From DG towards DQG, one inequality at a time: formaldonitrone (H₂CNHO), (6e, 6o)

The model geometry is planar Cs, with these bond lengths in Å: C–N 1.30; N–O 1.24; C–H1 1.08; C–H2 1.08; N–H3 1.03. Angles: O–N–C 129°, H1–C–N 118°, H2–C–N 118°, H3–N–C 115°. Dihedral: H1–C–N–O 0°. H is the Coulomb Hamiltonian of 6 electrons in the 6 natural orbitals of a ¹A′ CASSCF/cc-pVDZ solution, with 9 inner orbitals (8 a′, 1 a″) kept full. This finite model is defined by its integrals in double precision, and its lower bounds say nothing about the continuum.

Orbitals (Cs labels; main atomic weights):
1 (a′): σ(C–H2); H2 1s 34%, C 2p 34%, C 2s 12%
2 (a′): σ(N–H3); N 2p 37%, H3 1s 31%, N 2s 10%
3 (a″): mixed π; C 2p 52%, O 2p 24%
4 (a″): π*(C–N, N–O); C 2p 46%, N 2p 37%
5 (a′): σ*(N–H3); H3 1s 53%, N 2p 21%
6 (a′): σ*(C–H2); H2 1s 50%, C 2p 23%

The determinant Φ with occupations |222000⟩ lies at −168.8237 hartree. E is H's lowest singlet eigenvalue, in millihartree (mEh) from there, and −E will be called the correlation energy. Starting from the DG lower bound, how much does each short violated inequality of type Q buy?

Energy bounds are rounded outwards (lower ones down, upper ones up). The gaps and percentages that follow come from the printed numbers.

⟨H⟩ is linear in the one- and two-electron density matrices (the moments), so its minimum under conditions that every state obeys is a lower bound, here certified in interval arithmetic. The minimizing moments are called the optimum. With annihilators a, occupations n = a†a and their total N, ⟨B†B⟩ ≥ 0 for any linear combination B of monomials aa (D), a†a† (Q) or a†a (G). The moments are spin-invariant, and obey the sum rules ⟨X(N − 6)⟩ = ⟨XS_z⟩ = 0 for X = 1 or a†a.

Full CI (95 ¹A′ functions) gives a state Ψ with the leading weights |222000⟩ 0.921, |220200⟩ 0.057, |202020⟩ 0.0053, |022002⟩ 0.0039, |121101⟩ 0.0022, |112020⟩ 0.0019 and occupations 1.982, 1.979, 1.879, 0.121, 0.020, 0.018. Ψ proves E ≤ −76.181 and is numerically exact, so a lower bound's gap to that is its own slack. DG gives E ≥ −81.824, a gap of 7.4% of the correlation energy, and DQG gives E ≥ −80.169 (5.2%, in 0.2 s). Each step below finds a few monomials that expose a violation in the last optimum, imposes the condition on all their combinations (a small block of its matrix), and minimizes again. Progress is given as a share of the way from DG to DQG. Moments are uncertified, and those of the DG optimum include the occupations 1.980, 1.977, 1.874, 0.127, 0.022, 0.021.

Step 1. The optimum violates Q on orbitals 2 [σ(N–H3)], 3 [mixed π] and 4 [π*(C–N, N–O)]. Take B₁ = a†₄↑a†₄↓, B₂ = a†₃↑a†₃↓ and B₃ = a†₂↑a†₂↓.
rounded mean of | Ψ | DG
B₁†B₁ = (1−n₄↑)(1−n₄↓) = 1 − n₄↑ − n₄↓ + n₄↑n₄↓ | 0.937 | 0.936
B₂†B₂ = (1−n₃↑)(1−n₃↓) = 1 − n₃↑ − n₃↓ + n₃↑n₃↓ | 0.058 | 0.062
B₃†B₃ = (1−n₂↑)(1−n₂↓) = 1 − n₂↑ − n₂↓ + n₂↑n₂↓ | 0.007 | 0.007
B₁†B₂ = a₄↓a₄↑a†₃↑a†₃↓ = a†₃↑a†₃↓a₄↓a₄↑ | −0.234 | −0.238
B₁†B₃ = a₄↓a₄↑a†₂↑a†₂↓ = a†₂↑a†₂↓a₄↓a₄↑ | −0.013 | −0.043
B₂†B₃ = a₃↓a₃↑a†₂↑a†₂↓ = a†₂↑a†₂↓a₃↓a₃↑ | 0.003 | −0.006
For B = B₁ + 3B₂ + 3B₃, the last column gives ⟨B†B⟩ = 0.936 + 9×0.062 + 9×0.007 − 6×0.238 − 6×0.043 − 18×0.006 = −0.237, against 0.094 in Ψ. Then E ≥ −81.654, up by 0.170, and 10% of the way.

Step 2. The optimum violates Q on orbitals 1 [σ(C–H2)], 3 [mixed π] and 4 [π*(C–N, N–O)]. Take B₁ = a†₄↑a†₄↓, B₂ = a†₃↑a†₃↓ and B₃ = a†₁↑a†₁↓.
rounded mean of | Ψ | after step 1
B₁†B₁ = (1−n₄↑)(1−n₄↓) = 1 − n₄↑ − n₄↓ + n₄↑n₄↓ | 0.937 | 0.936
B₂†B₂ = (1−n₃↑)(1−n₃↓) = 1 − n₃↑ − n₃↓ + n₃↑n₃↓ | 0.058 | 0.063
B₃†B₃ = (1−n₁↑)(1−n₁↓) = 1 − n₁↑ − n₁↓ + n₁↑n₁↓ | 0.005 | 0.007
B₁†B₂ = a₄↓a₄↑a†₃↑a†₃↓ = a†₃↑a†₃↓a₄↓a₄↑ | −0.234 | −0.238
B₁†B₃ = a₄↓a₄↑a†₁↑a†₁↓ = a†₁↑a†₁↓a₄↓a₄↑ | −0.009 | −0.032
B₂†B₃ = a₃↓a₃↑a†₁↑a†₁↓ = a†₁↑a†₁↓a₃↓a₃↑ | 0.003 | −0.011
For B = B₁ + 3B₂ + 3B₃, the last column gives ⟨B†B⟩ = 0.936 + 9×0.063 + 9×0.007 − 6×0.238 − 6×0.032 − 18×0.011 = −0.252, against 0.100 in Ψ. Then E ≥ −81.205, up by 0.449, and 37% of the way.

Step 3. The optimum violates Q on orbitals 1 [σ(C–H2)], 2 [σ(N–H3)], 3 [mixed π] and 4 [π*(C–N, N–O)]. Take B₁ = a†₁↑a†₂↓ and B₂ = a†₃↑a†₄↓.
rounded mean of | Ψ | after step 2
B₁†B₁ = (1−n₁↑)(1−n₂↓) = 1 − n₁↑ − n₂↓ + n₁↑n₂↓ | 0.0027 | 0.0043
B₂†B₂ = (1−n₃↑)(1−n₄↓) = 1 − n₃↑ − n₄↓ + n₃↑n₄↓ | 0.0013 | 0.0001
B₁†B₂ = a₂↓a₁↑a†₃↑a†₄↓ = a†₃↑a†₄↓a₂↓a₁↑ | 0.0000 | −0.0041
In the last column the cross term's size exceeds the Cauchy–Schwarz limit √(0.0043×0.0001) = 0.0007. For B = B₁ + B₂, ⟨B†B⟩ = 0.0043 + 0.0001 − 2×0.0041 = −0.0038, against 0.0040 in Ψ. Then E ≥ −81.100, up by 0.105, and 44% of the way.

Step 4. The optimum violates Q on orbitals 1 [σ(C–H2)], 2 [σ(N–H3)], 3 [mixed π] and 4 [π*(C–N, N–O)]. Take B₁ = a†₄↑a†₄↓, B₂ = a†₃↑a†₃↓ and B₃ = a†₁↑a†₂↓.
rounded mean of | Ψ | after step 3
B₁†B₁ = (1−n₄↑)(1−n₄↓) = 1 − n₄↑ − n₄↓ + n₄↑n₄↓ | 0.9375 | 0.9373
B₂†B₂ = (1−n₃↑)(1−n₃↓) = 1 − n₃↑ − n₃↓ + n₃↑n₃↓ | 0.0584 | 0.0623
B₃†B₃ = (1−n₁↑)(1−n₂↓) = 1 − n₁↑ − n₂↓ + n₁↑n₂↓ | 0.0027 | 0.0051
B₁†B₂ = a₄↓a₄↑a†₃↑a†₃↓ = a†₃↑a†₃↓a₄↓a₄↑ | −0.2338 | −0.2372
B₁†B₃ = a₄↓a₄↑a†₁↑a†₂↓ = a†₁↑a†₂↓a₄↓a₄↑ | 0.0030 | 0.0022
B₂†B₃ = a₃↓a₃↑a†₁↑a†₂↓ = a†₁↑a†₂↓a₃↓a₃↑ | −0.0009 | 0.0056
For B = B₁ + 4B₂ − 3B₃, the last column gives ⟨B†B⟩ = 0.9373 + 16×0.0623 + 9×0.0051 − 8×0.2372 − 6×0.0022 − 24×0.0056 = −0.0652, against 0.0294 in Ψ. Then E ≥ −81.086, up by 0.014, and 45% of the way.

Step 5. The optimum violates Q on orbitals 2 [σ(N–H3)], 3 [mixed π] and 4 [π*(C–N, N–O)]. Take B₁ = a†₂↑a†₂↓ and B₂ = a†₃↑a†₄↓.
rounded mean of | Ψ | after step 4
B₁†B₁ = (1−n₂↑)(1−n₂↓) = 1 − n₂↑ − n₂↓ + n₂↑n₂↓ | 0.0070 | 0.0102
B₂†B₂ = (1−n₃↑)(1−n₄↓) = 1 − n₃↑ − n₄↓ + n₃↑n₄↓ | 0.0013 | 0.0002
B₁†B₂ = a₂↓a₂↑a†₃↑a†₄↓ = a†₃↑a†₄↓a₂↓a₂↑ | 0.0000 | −0.0036
In the last column the cross term's size exceeds the Cauchy–Schwarz limit √(0.0102×0.0002) = 0.0014. For B = B₁ + 2B₂, ⟨B†B⟩ = 0.0102 + 4×0.0002 − 4×0.0036 = −0.0034, against 0.0122 in Ψ. Then E ≥ −81.057, up by 0.029, and 46% of the way.

Step 6. The optimum violates Q on orbitals 1 [σ(C–H2)], 3 [mixed π] and 4 [π*(C–N, N–O)]. Take B₁ = a†₁↑a†₁↓ and B₂ = a†₃↑a†₄↓.
rounded mean of | Ψ | after step 5
B₁†B₁ = (1−n₁↑)(1−n₁↓) = 1 − n₁↑ − n₁↓ + n₁↑n₁↓ | 0.0054 | 0.0087
B₂†B₂ = (1−n₃↑)(1−n₄↓) = 1 − n₃↑ − n₄↓ + n₃↑n₄↓ | 0.0013 | 0.0002
B₁†B₂ = a₁↓a₁↑a†₃↑a†₄↓ = a†₃↑a†₄↓a₁↓a₁↑ | 0.0000 | 0.0028
In the last column the cross term's size exceeds the Cauchy–Schwarz limit √(0.0087×0.0002) = 0.0013. For B = B₁ − 3B₂, ⟨B†B⟩ = 0.0087 + 9×0.0002 − 6×0.0028 = −0.0063, against 0.0171 in Ψ. Then E ≥ −81.047, up by 0.010, and 47% of the way.

Step 7. The optimum violates Q on orbitals 1 [σ(C–H2)], 2 [σ(N–H3)], 3 [mixed π] and 4 [π*(C–N, N–O)]. Take B₁ = a†₁↑a†₂↓ and B₂ = a†₃↓a†₄↑.
rounded mean of | Ψ | after step 6
B₁†B₁ = (1−n₁↑)(1−n₂↓) = 1 − n₁↑ − n₂↓ + n₁↑n₂↓ | 0.00271 | 0.00651
B₂†B₂ = (1−n₃↓)(1−n₄↑) = 1 − n₃↓ − n₄↑ + n₃↓n₄↑ | 0.00132 | 0.00025
B₁†B₂ = a₂↓a₁↑a†₃↓a†₄↑ = a†₃↓a†₄↑a₂↓a₁↑ | 0.00002 | 0.00223
In the last column the cross term's size exceeds the Cauchy–Schwarz limit √(0.00651×0.00025) = 0.00128. For B = B₁ − 2B₂, ⟨B†B⟩ = 0.00651 + 4×0.00025 − 4×0.00223 = −0.00141, against 0.00791 in Ψ. Then E ≥ −81.035, up by 0.012, and 48% of the way.

Step 8. The optimum violates Q on orbitals 1 [σ(C–H2)], 2 [σ(N–H3)], 3 [mixed π] and 4 [π*(C–N, N–O)]. Take B₁ = a†₂↑a†₂↓, B₂ = a†₁↑a†₁↓ and B₃ = a†₃↑a†₄↓.
rounded mean of | Ψ | after step 7
B₁†B₁ = (1−n₂↑)(1−n₂↓) = 1 − n₂↑ − n₂↓ + n₂↑n₂↓ | 0.0070 | 0.0104
B₂†B₂ = (1−n₁↑)(1−n₁↓) = 1 − n₁↑ − n₁↓ + n₁↑n₁↓ | 0.0054 | 0.0089
B₃†B₃ = (1−n₃↑)(1−n₄↓) = 1 − n₃↑ − n₄↓ + n₃↑n₄↓ | 0.0013 | 0.0003
B₁†B₂ = a₂↓a₂↑a†₁↑a†₁↓ = a†₁↑a†₁↓a₂↓a₂↑ | 0.0027 | 0.0023
B₁†B₃ = a₂↓a₂↑a†₃↑a†₄↓ = a†₃↑a†₄↓a₂↓a₂↑ | 0.0000 | −0.0017
B₂†B₃ = a₁↓a₁↑a†₃↑a†₄↓ = a†₃↑a†₄↓a₁↓a₁↑ | 0.0000 | 0.0016
For B = B₁ − B₂ + 4B₃, the last column gives ⟨B†B⟩ = 0.0104 + 0.0089 + 16×0.0003 − 2×0.0023 − 8×0.0017 − 8×0.0016 = −0.0069, against 0.0278 in Ψ. Then E ≥ −81.006, up by 0.029, and 49% of the way.

Step 9. The optimum violates Q on orbitals 1 [σ(C–H2)], 2 [σ(N–H3)] and 5 [σ*(N–H3)]. Take B₁ = a†₁↑a†₁↓, B₂ = a†₂↑a†₅↓ and B₃ = a†₂↓a†₅↑.
rounded mean of | Ψ | after step 8
B₁†B₁ = (1−n₁↑)(1−n₁↓) = 1 − n₁↑ − n₁↓ + n₁↑n₁↓ | 0.00540 | 0.00874
B₂†B₂ = (1−n₂↑)(1−n₅↓) = 1 − n₂↑ − n₅↓ + n₂↑n₅↓ | 0.00288 | 0.00112
B₃†B₃ = (1−n₂↓)(1−n₅↑) = 1 − n₂↓ − n₅↑ + n₂↓n₅↑ | 0.00288 | 0.00112
B₁†B₂ = a₁↓a₁↑a†₂↑a†₅↓ = a†₂↑a†₅↓a₁↓a₁↑ | 0.00002 | 0.00236
B₁†B₃ = a₁↓a₁↑a†₂↓a†₅↑ = a†₂↓a†₅↑a₁↓a₁↑ | −0.00002 | −0.00236
B₂†B₃ = a₅↓a₂↑a†₂↓a†₅↑ = a†₂↓a†₅↑a₅↓a₂↑ | −0.00017 | 0.00013
For B = B₁ − 2B₂ + 2B₃, the last column gives ⟨B†B⟩ = 0.00874 + 4×0.00112 + 4×0.00112 − 4×0.00236 − 4×0.00236 − 8×0.00013 = −0.00222, against 0.02964 in Ψ. Then E ≥ −81.006, with no visible gain.

Step 10. The optimum violates Q on orbitals 1 [σ(C–H2)], 2 [σ(N–H3)], 3 [mixed π] and 4 [π*(C–N, N–O)]. Take B₁ = a†₁↑a†₂↓, B₂ = a†₁↓a†₂↑ and B₃ = a†₃↑a†₄↓.
rounded mean of | Ψ | after step 9
B₁†B₁ = (1−n₁↑)(1−n₂↓) = 1 − n₁↑ − n₂↓ + n₁↑n₂↓ | 0.00271 | 0.00775
B₂†B₂ = (1−n₁↓)(1−n₂↑) = 1 − n₁↓ − n₂↑ + n₁↓n₂↑ | 0.00271 | 0.00775
B₃†B₃ = (1−n₃↑)(1−n₄↓) = 1 − n₃↑ − n₄↓ + n₃↑n₄↓ | 0.00132 | 0.00029
B₁†B₂ = a₂↓a₁↑a†₁↓a†₂↑ = a†₁↓a†₂↑a₂↓a₁↑ | −0.00258 | −0.00089
B₁†B₃ = a₂↓a₁↑a†₃↑a†₄↓ = a†₃↑a†₄↓a₂↓a₁↑ | −0.00001 | −0.00150
B₂†B₃ = a₂↑a₁↓a†₃↑a†₄↓ = a†₃↑a†₄↓a₂↑a₁↓ | 0.00002 | 0.00150
For B = B₁ − B₂ + 5B₃, the last column gives ⟨B†B⟩ = 0.00775 + 0.00775 + 25×0.00029 + 2×0.00089 − 10×0.00150 − 10×0.00150 = −0.00547, against 0.04328 in Ψ. Then E ≥ −80.982, up by 0.024, and 51% of the way.

Some later steps, taken in the same way:
step | type | the block's lowest eigenvalue | E ≥ | of the way | gap over −E
13 | Q | −0.000051 | −80.981 | 51% | 6.3%

At step 10, withdrawing the block of step 1, 2, 3, 4, 5, 6, 7, 8, 9 or 10 would cost 0.527, 0.555, under 0.001, 0.016, under 0.001, under 0.001, under 0.001, 0.032, under 0.001 or 0.024 mEh. After step 13 the search finds nothing more to add. After step 13, the whole matrix still has an eigenvalue of −0.0097 in Q.